LiHe⁴⁺ at a bond length of 5, lowest π state: bounding the mean square distance from the axis from both sides by a moment bootstrap

An electron moves around two fixed nuclei on the z axis: A, of charge 3, at z = −2.5, and B, of charge 2, at z = 2.5. Its distances are a from A and b from B. E is the lowest level with angular momentum 1 about the z axis. In atomic units, without the constant Coulomb energy between A and B,
  H = −∇²/2 + V, with V = −3/a − 2/b.
Take it as known from a trial state that E ≤ −1.52029. The trial state's other means are not bounds, however. The task is to bound the mean square distance from the axis in the exact state, without a basis set.

Use the prolate spheroidal coordinates λ = (a + b)/5 and μ = (a − b)/5, and let p = λ² − μ², so that λ ≥ 1, −1 ≤ μ ≤ 1 and V = 2μ/(5p) − 2λ/p. The lowest state is unique and has no nodes beyond those that its symmetry forces, so it is χ times a function of λ and μ, where χ = x + iy. As ∇²χ = 0, ∇²(χf) = χΔf, where Δf = ∇²f + 2∇χ·∇f/χ. Then
  |∇λ|² = 4(λ² − 1)/(25p), |∇μ|² = 4(1 − μ²)/(25p), ∇λ·∇μ = 0, Δλ = 16λ/(25p), Δμ = −16μ/(25p).
The quantity to bound is the mean of O = −25/4 + 25λ²/4 + 25μ²/4 − 25λ²μ²/4. In the trial state, which comes from a large variational calculation, this mean is about 2.6 (computed).

Let ψ be the lowest state, ⟨X⟩ the mean of X with weight |ψ|², and g = ∇ ln(ψ/χ). For any function f, ⟨f(H − E)⟩ = 0, which after integrating by parts reads
  ⟨f|g|²/2 + f(V − E) − Δf/4⟩ = 0.
For any vector field Y, integrating by parts gives
  ⟨Y·g + div Y/2⟩ = 0,
where div includes the weight |χ|², so that div(h∇v) = ∇h·∇v + hΔv. Here Y and ∇f must stay bounded near the charges, have no jumps, and grow at most like a power, so that no boundary term is left. The bootstrap keeps a few of these identities, forgets that they come from a wave function, and allows any probability distribution of the configuration and of g that satisfies them. The bound is the most extreme mean of any allowed distribution. An identity that this distribution already satisfies can't improve it alone. One that it violates may not either, if other distributions tie with it. To prove a bound, add the identities with multipliers, so that f and Y become sums. Completing the square in g gives
  ⟨f(V − E) − Δf/4 + div Y/2 − |Y|²/(2f)⟩ ≤ 0, provided that f ≥ 0.
As f ≥ 0, this stays true with E raised to −1.52029. Call the function in these brackets U. Then if O + U ≥ C everywhere, ⟨O⟩ ≥ C, and if O − U ≤ C everywhere, ⟨O⟩ ≤ C. “Proved” means that this was verified rigorously for all configurations by Bernstein subdivision. Proved bounds are rounded outwards. Limits are for ε → 0⁺, and a vanishing probability can still add to a mean that is large there. The distributions are rounded, so they meet even the kept identities only to within about 3% of their terms.

Each round scans a list of 26 simple identities for single additions, taking each f with its matching Y. It also looks for groups, by adding all the identities up to some degree and, if they gain, dropping the least useful in turn. It sets aside additions that gain too little, are numerically doubtful, or would bring more than 6 new identities or 14 in all. Of the rest it keeps the one with the largest estimate of ln(old gap/new gap)/(n + 1), even if another has a better bound. Here n is the number of identities added, and the gap is to the trial state's mean of O. Any other additions shown are picked afterwards, and only if their bounds are worse and don't nearly tie. The tests on the distributions also come afterwards, and play no part in the choice.

First the lower bound. Start with (1) and (2):
  (1) f = 1: ⟨|g|²⟩/2 + 2⟨μ/p⟩/5 − 2⟨λ/p⟩ − E = 0.
  (2) Y = ∇λ: ⟨∇λ·g⟩ + 8⟨λ/p⟩/25 = 0.
These alone give nothing beyond the range of O itself (computed).

Round 1. Some of the candidate identities:
  (3) f = μ: ⟨μ|g|²⟩/2 + 4⟨μ/p⟩/25 − 2⟨λμ/p⟩ + 2⟨μ²/p⟩/5 − E⟨μ⟩ = 0.
  (4) Y = μ∇λ: ⟨μ∇λ·g⟩ + 8⟨λμ/p⟩/25 = 0.
  (5) Y = μ∇μ: ⟨μ∇μ·g⟩ + 2⟨1/p⟩/25 − 2⟨μ²/p⟩/5 = 0.
  (6) Y = λ∇μ: ⟨λ∇μ·g⟩ − 8⟨λμ/p⟩/25 = 0.
  (7) Y = ∇μ: ⟨∇μ·g⟩ − 8⟨μ/p⟩/25 = 0.
  (8) f = λμ: ⟨λμ|g|²⟩/2 + 2⟨λμ²/p⟩/5 − 2⟨λ²μ/p⟩ − E⟨λμ⟩ = 0.
  (9) Y = λμ∇λ: ⟨λμ∇λ·g⟩ + 2⟨λ²μ/p⟩/5 − 2⟨μ/p⟩/25 = 0.
  (10) Y = μ²∇μ: ⟨μ²∇μ·g⟩ + 4⟨μ/p⟩/25 − 12⟨μ³/p⟩/25 = 0.
Adding identities to those kept so far would give (computed):
  (3), (4), (5) and (6): ⟨O⟩ ≥ 1.02
  (7): no gain (meaning under about 1% of what is left to gain)
  (6): no gain
  (8) and (9): no gain
  (10): no gain
Keep (3), (4), (5) and (6). Leaving one of them out would give, for example (computed):
  (3), (4) and (5) alone: no gain
  (3), (4) and (6) alone: no gain
With f = 15 − 10μ and Y = (60 − 44μ)∇λ + (25λ − 60μ)∇μ, ⟨O⟩ ≥ 0.95 is proved.
The allowed distribution with the smallest ⟨O⟩ is about this one (computed), which no wave function has:
  probability 0.749 at λ = 1.232, μ = −0.76 (1.2 from A), with g = −4.13∇λ − 3.38∇μ
  probability 0.11 at λ = 2.3, μ = 1 (on the axis, 3.3 from B), with g = −3.2∇λ + 0.5∇μ
  probability 0.081 at λ = 2.2, μ = −1 (on the axis, 3.0 from A), with g = −4.16∇λ − 4.6∇μ
  probability 0.06 at λ = 1.014, μ = 0.73 (0.71 from B), with g = −3.62∇λ + 2.4∇μ

Round 2. Some of the candidate identities, tested on this distribution with E = −1.52029:
  (8) as above.
    Here the left side is −0.83 + 0.30 + 1.59 − 0.88 ≈ 0.18.
  (9) as above.
    Here the left side is 0.243 − 0.318 + 0.041 ≈ −0.034.
  (10) as above.
    Here the left side is −0.094 − 0.082 + 0.143 ≈ −0.033.
  (7) as above.
    Here the left side is −0.160 + 0.164 ≈ 0.004.
  (11) f = λ: ⟨λ|g|²⟩/2 − 4⟨λ/p⟩/25 − 2⟨λ²/p⟩ + 2⟨λμ/p⟩/5 − E⟨λ⟩ = 0.
    Here the left side is 1.56 − 0.19 − 3.14 − 0.26 + 2.15 ≈ 0.12.
  (12) Y = λ∇λ: ⟨λ∇λ·g⟩ + 2⟨λ²/p⟩/5 − 2⟨1/p⟩/25 = 0.
    Here the left side is −0.586 + 0.629 − 0.077 ≈ −0.034.
Adding identities to those kept so far would give (computed):
  (8) and (9): no gain
  (10): ⟨O⟩ ≥ 1.52
  (7): no gain
  (11) and (12): ⟨O⟩ ≥ 1.05
Keep (10). With f = 19.9 − 8μ and Y = (78.6 − 38μ)∇λ + (40λ − 70μ − 20μ²)∇μ, ⟨O⟩ ≥ 1.47 is proved.
The allowed distribution with the smallest ⟨O⟩ is about this one (computed), which no wave function has:
  probability 0.763 at λ = 1.243, μ = −0.65 (1.5 from A), with g = −4.12∇λ − 3.46∇μ
  probability 0.19 at λ = 1.34, μ = −1 (on the axis, 0.85 from A), with g = −4.18∇λ − 3.71∇μ
  probability 0.027 at λ = 2.2, μ = 1 (on the axis, 3.0 from B), with g = −3.41∇λ + 0.17∇μ
  probability 0.02 at λ = 1.12, μ = 0.7 (1.1 from B), with g = −3.64∇λ + 0.98∇μ

Round 3. Some of the candidate identities, tested on this distribution with E = −1.52029:
  (8) as above.
    Here the left side is −1.00 + 0.28 + 2.11 − 1.21 ≈ 0.18.
  (9) as above.
    Here the left side is 0.332 − 0.422 + 0.052 ≈ −0.038.
  (7) as above.
    Here the left side is −0.215 + 0.210 ≈ −0.005.
  (11) as above.
    Here the left side is 1.51 − 0.19 − 3.09 − 0.33 + 1.95 ≈ −0.15.
  (13) f = λ²: ⟨λ²|g|²⟩/2 + 2⟨1/p⟩/25 − 2⟨λ²/p⟩/5 − 2⟨λ³/p⟩ + 2⟨λ²μ/p⟩/5 − E⟨λ²⟩ = 0.
    Here the left side is 1.97 + 0.08 − 0.62 − 3.98 − 0.42 + 2.55 ≈ −0.42.
  (14) f = μ²: ⟨μ²|g|²⟩/2 − 2⟨1/p⟩/25 + 2⟨μ²/p⟩/5 − 2⟨λμ²/p⟩ + 2⟨μ³/p⟩/5 − E⟨μ²⟩ = 0.
    Here the left side is 0.67 − 0.08 + 0.22 − 1.41 − 0.16 + 0.83 ≈ 0.07.
  (15) Y = μ²∇λ: ⟨μ²∇λ·g⟩ + 8⟨λμ²/p⟩/25 = 0.
    Here the left side is −0.247 + 0.226 ≈ −0.021.
Adding identities to those kept so far would give (computed):
  (8) and (9): no gain
  (7): ⟨O⟩ ≥ 1.57
  (14) and (15): ⟨O⟩ ≥ 1.64
  (7), (11), (13) and (15): ⟨O⟩ ≥ 1.89
Keep (7), (11), (13) and (15). Leaving one of them out would give, for example (computed):
  (7), (11) and (13) alone: ⟨O⟩ ≥ 1.58
  (7), (11) and (15) alone: ⟨O⟩ ≥ 1.63
With f = 38.7 − 7.4λ − 18.5μ + 1.4λ² and Y = (152.8 − 70μ − 40μ²)∇λ + (140 − 50λ − 120μ − 20μ²)∇μ, ⟨O⟩ ≥ 1.86 is proved.
The allowed distribution with the smallest ⟨O⟩ is about this one (computed), which no wave function has:
  probability 0.814 at λ = 1.265, μ = −0.66 (1.5 from A), with g = −4.15∇λ − 3.36∇μ
  probability 0.12 at λ = 1.93, μ = −1 (on the axis, 2.3 from A), with g = −3.8∇λ − 2.98∇μ
  probability 0.03 at λ = 1.08, μ = −1 (on the axis, 0.20 from A), with g = −3.6∇λ − 3.66∇μ
  probability 0.026 at λ = 1.7, μ = 0.7 (2.5 from B), with g = −4.89∇λ + 2.25∇μ
  probability 0.01 at λ = 1, μ = 0.8 (between A and B, 0.50 from B), with g = −3.98∇λ + 1.1∇μ

Round 4. Some of the candidate identities, tested on this distribution with E = −1.52029:
  (14) as above.
    Here the left side is 0.60 − 0.08 + 0.22 − 1.38 − 0.16 + 0.80 ≈ 0.00.
  (16) Y = λμ²∇λ: ⟨λμ²∇λ·g⟩ + 2⟨λ²μ²/p⟩/5 − 2⟨μ²/p⟩/25 = 0.
    Here the left side is −0.326 + 0.358 − 0.044 ≈ −0.012.
  (9) as above.
    Here the left side is 0.373 − 0.427 + 0.052 ≈ −0.002.
  (12) as above.
    Here the left side is −0.539 + 0.621 − 0.077 ≈ 0.005.
  (17) Y = λ²μ∇λ: ⟨λ²μ∇λ·g⟩ + 12⟨λ³μ/p⟩/25 − 4⟨λμ/p⟩/25 = 0.
    Here the left side is 0.554 − 0.681 + 0.133 ≈ 0.006.
Adding identities to those kept so far would give (computed):
  (14): no gain
  (16): ⟨O⟩ ≥ 2.18
  (9): no gain
  (12): no gain
  (17): no gain
Keep (16). With f = 48.3 − 12λ − 14.97μ + 1.4λ² and Y = (155 − 58μ + 7μ² − 23λμ²)∇λ + (120 − 24λ − 117μ − 27μ²)∇μ, ⟨O⟩ ≥ 2.15 is proved.

Now the upper bound. Start with (1) and (2).
No bound is found with these alone, so the search first adds (18) and (19):
  (18) f = λ³: ⟨λ³|g|²⟩/2 + 6⟨λ/p⟩/25 − 18⟨λ³/p⟩/25 − 2⟨λ⁴/p⟩ + 2⟨λ³μ/p⟩/5 − E⟨λ³⟩ = 0.
  (19) Y = λ³∇λ: ⟨λ³∇λ·g⟩ + 14⟨λ⁴/p⟩/25 − 6⟨λ²/p⟩/25 = 0.
With f = 2.6λ³ − 2.58 and Y = (1 + 6λ³)∇λ, ⟨O⟩ ≤ 8.8 is proved.
The allowed distribution with the largest ⟨O⟩ is about this one (computed), which no wave function has:
  probability 0.44 at λ = 2.03, μ = −0.06 (4.9 from A), with g = −2.67∇λ
  probability 0.43 at λ = 1.078, μ = −1 (on the axis, 0.20 from A), with g = −12.6∇λ
  probability 0.13 at λ = 1.06, μ = −1 (on the axis, 0.15 from A), with g = −15.8∇λ

Round 1. Some of the candidate identities, tested on this distribution with E = −1.52029:
  (7) as above.
    Here the left side is 0 + 1.19 ≈ 1.19.
  (6) as above.
    Here the left side is 0 + 1.28 ≈ 1.28.
  (20) Y = λ²μ∇μ: ⟨λ²μ∇μ·g⟩ + 2⟨λ²/p⟩/25 − 2⟨λ²μ²/p⟩/5 = 0.
    Here the left side is 0 + 0.38 − 1.71 ≈ −1.33.
  (4) as above.
    Here the left side is 1.20 − 1.28 ≈ −0.08.
  (12) as above.
    Here the left side is −1.57 + 1.88 − 0.30 ≈ 0.01.
Adding identities to those kept so far would give (computed):
  (7): ⟨O⟩ ≤ 8.1
  (6): ⟨O⟩ ≤ 8.0
  (20): ⟨O⟩ ≤ 4.2
  (4): ⟨O⟩ ≤ 8.6
  (12): ⟨O⟩ ≤ 8.5
Keep (20). With f = 5.3λ³ − 2.7 and Y = (20λ³ − 5)∇λ − 17λ²μ∇μ, ⟨O⟩ ≤ 4.23 is proved.
The allowed distribution with the largest ⟨O⟩ is about this one (computed), which no wave function has:
  probability 0.59 at λ = 1.257, μ = −0.81 (1.1 from A), with g = −4.44∇λ − 2.78∇μ
  probability 0.31 at λ = 1.7, μ = −0.3 (3.5 from A), with g = −4∇λ − 0.63∇μ
  probability 0.1 at λ = 1, μ = −0.76 (between A and B, 0.60 from A), with g = −5.77∇λ − 4.97∇μ

Round 2. Some of the candidate identities, tested on this distribution with E = −1.52029:
  (21) Y = λ²∇μ: ⟨λ²∇μ·g⟩ − 8⟨λ²μ/p⟩/25 = 0.
    Here the left side is −0.263 + 0.350 ≈ 0.087.
  (4) as above.
    Here the left side is 0.253 − 0.284 ≈ −0.031.
  (12) as above.
    Here the left side is −0.558 + 0.626 − 0.079 ≈ −0.011.
  (3) as above.
    Here the left side is −0.81 − 0.12 + 1.77 + 0.23 − 0.98 ≈ 0.09.
  (7) as above.
    Here the left side is −0.187 + 0.234 ≈ 0.047.
Adding identities to those kept so far would give (computed):
  (21): ⟨O⟩ ≤ 3.81
  (4): ⟨O⟩ ≤ 4.07
  (12): ⟨O⟩ ≤ 4.15
  (3) and (4): ⟨O⟩ ≤ 4.07
  (7): ⟨O⟩ ≤ 3.94
Keep (21). With f = 5.7λ³ − 2.1 and Y = (22λ³ − 2)∇λ + (7λ² − 14λ²μ)∇μ, ⟨O⟩ ≤ 3.86 is proved.
The allowed distribution with the largest ⟨O⟩ is about this one (computed), which no wave function has:
  probability 0.672 at λ = 1.254, μ = −0.79 (1.2 from A), with g = −4.53∇λ − 3.11∇μ
  probability 0.24 at λ = 1.74, μ = −0.2 (3.9 from A), with g = −4.08∇λ − 1.1∇μ
  probability 0.081 at λ = 1, μ = −0.72 (between A and B, 0.70 from A), with g = −5.56∇λ − 4.74∇μ
  probability 0.007 at λ = 1.05, μ = 1 (on the axis, 0.13 from B), with g = −5.22∇λ + 1.72∇μ

Round 3. Some of the candidate identities, tested on this distribution with E = −1.52029:
  (3) as above.
    Here the left side is −0.82 − 0.10 + 1.56 + 0.24 − 0.96 ≈ −0.08.
  (4) as above.
    Here the left side is 0.248 − 0.249 ≈ −0.001.
  (16) as above.
    Here the left side is −0.244 + 0.347 − 0.048 ≈ 0.055.
  (6) as above.
    Here the left side is −0.251 + 0.249 ≈ −0.002.
  (7) as above.
    Here the left side is −0.208 + 0.201 ≈ −0.007.
Adding identities to those kept so far would give (computed):
  (3) and (4): ⟨O⟩ ≤ 3.59
  (16): ⟨O⟩ ≤ 3.40
  (6): ⟨O⟩ ≤ 3.79
  (7): ⟨O⟩ ≤ 3.78
Keep (16). With f = 1.4 + 4.4λ³ and Y = (2.5 + 16λ³ + 13λμ²)∇λ + (8.5λ² − 14λ²μ)∇μ, ⟨O⟩ ≤ 3.44 is proved.
The allowed distribution with the largest ⟨O⟩ is about this one (computed), which no wave function has:
  probability 0.507 at λ = 1.378, μ = −0.74 (1.6 from A), with g = −4.2∇λ − 2.77∇μ
  probability 0.22 at λ = 1.665, μ = −0.37 (3.2 from A), with g = −3.65∇λ − 1.75∇μ
  probability 0.19 at λ = 1, μ = −0.72 (between A and B, 0.70 from A), with g = −4.35∇λ − 3.2∇μ
  probability 0.057 at λ = 1.46, μ = −1 (on the axis, 1.2 from A), with g = −4.72∇λ − 3.18∇μ
  probability 0.026 at λ = 1.27, μ = 1 (on the axis, 0.68 from B), with g = −4.97∇λ + 0.85∇μ

Round 4. Some of the candidate identities, tested on this distribution with E = −1.52029:
  (6) as above.
    Here the left side is −0.235 + 0.236 ≈ 0.001.
  (10) as above.
    Here the left side is −0.094 − 0.096 + 0.150 ≈ −0.040.
  (7) as above.
    Here the left side is −0.193 + 0.192 ≈ −0.001.
  (4) as above.
    Here the left side is 0.222 − 0.236 ≈ −0.014.
Adding identities to those kept so far would give (computed):
  (6): no gain
  (10): ⟨O⟩ ≤ 3.22
  (7): no gain
  (4): no gain
Keep (10). With f = 1 + 5.9λ³ and Y = (2.3 + 23.7λ³ + 10λμ²)∇λ + (15λ² − 8μ² − 18λ²μ)∇μ, ⟨O⟩ ≤ 3.26 is proved.

Together, 2.15 ≤ ⟨O⟩ ≤ 3.26.